Three-photon Rabi model with a Kerr term: can a converged truncation be trusted?

A doublet (σz = ±1, σ₊ = σ₋† = |↑⟩⟨↓|) couples to an untruncated oscillator a. In units of a's quantum,
H = a†a + σz + 0.0005a†²a² + 0.02(a³ + a†³)(σ₊ + σ₋).
Among the states that H connects to |2,↓⟩ (two quanta), the lowest level seems to settle when a few are kept. Is that plateau the sector's ground energy?

Bounds are rounded outwards (lower ones down, upper ones up). Gaps and percentages come from the printed numbers, and the percentage for the plateau is rounded up.

a³σ₊ annihilates |2,↓⟩, and a†³σ₊ and a†³σ₋ alternately generate |2,↓⟩, |5,↑⟩, |8,↓⟩, |11,↑⟩, |14,↓⟩, …. In this chain d(n) = ⟨n|H|n⟩ and β(n) = ⟨n−1|H|n⟩², counting sites from 0.
|6j+2,↓⟩: d(2j) = (6j+2) − 1 + 0.0005(6j+2)(6j+1) = 0.018j² + 6.009j + 1.001, β(2j) = 0.0004(6j+2)(6j+1)(6j).
|6j+5,↑⟩: d(2j+1) = (6j+5) + 1 + 0.0005(6j+5)(6j+4) = 0.018j² + 6.027j + 6.01, β(2j+1) = 0.0004(6j+5)(6j+4)(6j+3).
Thus d = 1.001, 6.01, 7.028, 12.055, 13.091, 18.136, 19.19, 24.253, … and β = 0, 0.024, 0.1344, 0.396, 0.8736, 1.632, 2.736, 4.2504, ….

Cut after sites 1, 2, 3, 4, 6 and 8, the chain gives the upper bounds 0.99621320, 0.99619186, 0.99619173, 0.99619173, 0.99619173 and 0.99619173.

Further along, a flat wave of alternating sign has about this energy:
n | (d(n) + d(n+1))/2 | β(n+1) | β(n+2) | mean d minus both √β
2 | 9.5415 | 0.396 | 0.8736 | 7.98
4 | 15.6135 | 1.632 | 2.736 | 12.7
10 | 34.0455 | 15.708 | 20.2464 | 25.6
20 | 65.4855 | 104.832 | 120.2784 | 44.3
40 | 131.0655 | 762.6 | 819.3024 | 74.8
100 | 349.4055 | 11237.664 | 11573.6544 | 136
200 | 785.3055 | 88139.304 | 89459.1744 | 189
400 | 1927.1055 | 698134.584 | 703366.2144 | 253

For any weight q > 0, a link can lower the energy by at most qψ(n)² + (β/q)ψ(n−1)², by a completed square. So H ≥ diag R, with R(n) = d(n) − q(n) − β(n+1)/q(n+1) and q(0) = 0. The weights q(2j) = 0.0005(6j+2)(6j+1) and q(2j+1) = 0.0005(6j+5)(6j+4) give, for n ≥ 1,
R(2j) = 0.018j² + 6.009j + 1.001 − 0.0005(6j+2)(6j+1) − 0.8(6j+3) = 1.2j − 1.4,
R(2j+1) = 0.018j² + 6.027j + 6.01 − 0.0005(6j+5)(6j+4) − 0.8(6j+6) = 1.2j + 1.2.
So the lowest energy is E ≥ R(0) = −1.399.

Now keep up to 6 sites exact. Beyond site 5, R(n) ≥ R(6) = 2.2 ≥ x = 0.99618, so there the pivots of H − x, eliminated inwards by p(n) = d(n) − x − β(n+1)/p(n+1), are at least q(n). From q(6) = 0.19, rounding down:
p(5): 17.13982 − 2.736/0.19 → 2.73982
p(4): 12.09482 − 1.632/2.73982 → 11.49916
p(3): 11.05882 − 0.8736/11.49916 → 10.98284
p(2): 6.03182 − 0.396/10.98284 → 5.99576
p(1): 5.01382 − 0.1344/5.99576 → 4.9914
p(0): 0.00482 − 0.024/4.9914 → 0.00001
All are positive, so E ≥ 0.99618. Each row below is a separate certificate, whose pivots keep more digits than the worked ones. With S = d(0) − E ≈ 0.00481:
last site kept | lower (pivots) | upper (chain cut there) | gap/S | time
1 | −0.20 (tail) | 1.00 | 249 | 5 ms
2 | −0.20 | 1.00 | 249 | 4 ms
3 | 0.99619084 | 0.99619173 | 1.9e-4 | 5 ms
4 | 0.99619105 | 0.99619173 | 1.4e-4 | 6 ms
5 | 0.9961917224 | 0.9961917225 | 2.1e-8 | 9 ms
(tail): set by the least R further out.

So the plateau is the lowest level, to within 0.0002% of S. The last trial state peaks on site 0, |2,↓⟩, with ⟨a†a⟩ ≈ 2.00 and ⟨σz⟩ ≈ −0.998 (uncertified). The first bound is short by 49796% of S.